Bose–Hubbard model on the triangular lattice at fixed chemical potential: moment bootstrap

Each site of the infinite triangular lattice holds any number of bosons, n = b†b. A site has 6 neighbours.
H = −Σ_⟨ij⟩ (b_i†b_j + h.c.) + 15 Σ n_i(n_i − 1) − 21 Σ n_i.
Bound e, the lowest energy per site over all particle numbers.

Bounds and proved ranges are rounded outwards (lower ends down, upper ends up). Gaps come from the rounded bounds.

For a first lower bound, dropping (b_i − b_j)†(b_i − b_j) ≥ 0 from every bond leaves 15n(n − 1) − 27n on each site. For n = 0, 1, 2, … this convex function starts 0, −27, −24, 9, so e ≥ −27.

Trial states give the upper bounds −21.80 from a mean-field product with ⟨n⟩ = 1.20 and |⟨b⟩| = 0.77; −21.88 from a product of clusters of 4 sites.

The bootstrap works with the moments of a large periodic lattice's ground state, which stays a ground state when averaged over the space group, complex conjugation and the global phase. Let 1 be a neighbour of site 0, and average over the choices. Then
e = −21⟨n⟩ + 15⟨b†²b²⟩ − 6⟨b₀†b₁⟩.
Minimizing this under constraints that the ground state obeys gives a lower bound. For any operators O, the matrix ⟨O†O′⟩ is positive (positivity), and ⟨[H, O]⟩ = 0 (stationarity). As no O can lower the energy, the matrix G(O, O′) = ½⟨O†[H, O′] + O′†[H, O]⟩ is positive too (stability). For example,
G(b, b) = 21⟨n⟩ − 30⟨b†²b²⟩ + 6⟨b₀†b₁⟩
G(b†, b†) = −21 + 39⟨n⟩ + 30⟨b†²b²⟩ − 6⟨b₀†b₁⟩
G(n, n) = 6⟨b₀†b₁⟩
G(b², b²) = 12⟨b†²b²⟩ − 60⟨b†³b³⟩ + 12⟨b₀†²b₀b₁⟩
G(b†b², b†b²) = −9⟨b†²b²⟩ − 69⟨b†³b³⟩ − 30⟨b†⁴b⁴⟩ + 12⟨b₀†²b₀b₁⟩ + 6⟨b₀†³b₀²b₁⟩
G(b†², b†²) = −24 + 312⟨n⟩ + 348⟨b†²b²⟩ + 60⟨b†³b³⟩ − 24⟨b₀†b₁⟩ − 12⟨b₀†²b₀b₁⟩
G(b, b†b²) = −9⟨b†²b²⟩ − 30⟨b†³b³⟩ + 6⟨b₀†²b₀b₁⟩

The first rung is positivity for the operators 1, b₀², b₀³, and b, b† and n on site 0 and its 6 neighbours. Later rungs add stationarity and stability, which grow with the moments in use, and these groups of operators with their adjoints (not counting any that the first rung has):
hops (12 operators): b_i†b_j, n_j on bonds at site 0
far (24 operators): b within two steps
cubics (62 operators): b_i, n_i b_i, n_i b_j, b_i†b_j² on the hops' bonds
pairs (25 operators): b_i², b_i b_j there
quartics (37 operators): b_i†²b_i², b_i†²b_i b_j, n_i n_j there
integers: ⟨O†(n₀ − m)(n₀ − m − 1)O′⟩ is positive, for m = 0…3 and O of degree 2 or less
Each dual certificate is checked in interval arithmetic. Its residual is controlled by a priori bounds ⟨b†ᵏbᵏ⟩ ≤ 1.9, 1.8, 0.84, 0.38, … for k = 1, 2, …, which follow from G(bᵏ, bᵏ) ≥ 0.

Each row keeps the earlier constraints. Where there was a choice, the first column shows the gap that each candidate would leave, and the best was taken. Gaps to −21.88 are relative to the size of the best trial state's hopping energy, which is 3.59.
gap if added | added | moments | largest matrix | e ≥ | gap | seconds (other candidates excluded)
– | first rung | 9 | 8 | −29.41 | 210% | 0.03
– | stationarity and stability | 14 | 8 | −29.41 | 210% | 0.03
hops 44%, far 210%, cubics 63%, pairs 210%, quartics 102%, integers 143% | hops | 61 | 20 | −23.47 | 44% | 0.06
far 44%, cubics 40%, pairs 43%, quartics 18%, integers 44%* | quartics | 168 | 57 | −22.51 | 18% | 0.2
far 18%, cubics 16%, pairs 18%, integers 17% | cubics | 406 | 57 | −22.47 | 16% | 1
far 15%, pairs 16%, integers 15% | far | 527 | 57 | −22.42 | 15% | 2
pairs 15%, integers 14% | integers | 527 | 57 | −22.38 | 14% | 2
– | pairs | 527 | 57 | −22.38 | 14% | 2
The last rung has 51 stationarity equations. Its gap is 42% without stability, 40%* without quartics, 21% without hops, 16% without cubics, 15% without far, 15% without integers and still 14% without stationarity or without pairs. An asterisk means that the solver stalled short of the optimum, and the entry is the best that was certified with those constraints or some of them.

Some optimal moments of the first and last rungs follow. They are uncertified, and quantities at an optimum use their unrounded values. Extremizing a moment on the last rung, with the energy held below the best trial state's, proves a range for it. A dash marks a first-rung moment that isn't in e.
moment | first rung | last rung | proved range
⟨n⟩ | 1.40 | 1.21 | 1.04 to 1.33
⟨b†²b²⟩ | 0.56 | 0.48 | 0.14 to 0.72
⟨b₀†b₁⟩ | 1.40 | 0.69 | 0.32 to 0.88
⟨n₀n₁⟩ | – | 1.44 | 1.08 to 1.72
⟨b†³b³⟩ | – | 0.023 | 0.0007 to 0.050
At the last optimum, G(b, b†b²)² ≤ G(b, b) G(b†b², b†b²) reads 1.47² ≤ 15.2 × 1.39. The density is strictly between 1 and 2, which excludes a Mott insulator of integer filling. In all, −22.38 ≤ e ≤ −21.88. Fitted to the last rung's moments, the operator A ≈ b₀ + 3.39n₀b₀ − 0.41 Σ_j b_j + 0.15n₀ Σ_j b_j − 0.47 Σ_j n_j b_j has ⟨A†A⟩ = 0.010 before rounding, against 1.2 for its first term alone, so its square is a nearly tight constraint.

With stationarity, stability, hops, quartics and cubics added, at other chemical potentials:
coefficient of Σ n | e ≥ | trial state's e | ⟨n⟩
−6 | −7.06 | −6.44 | 0.74 to 1.02
−27/2 | −14.32 | −13.88 | 0.91 to 1.12
−57/2 | −33.02 | −32.11 | 1.31 to 1.78
−36 | −45.99 | −44.76 | 1.59 to 2.03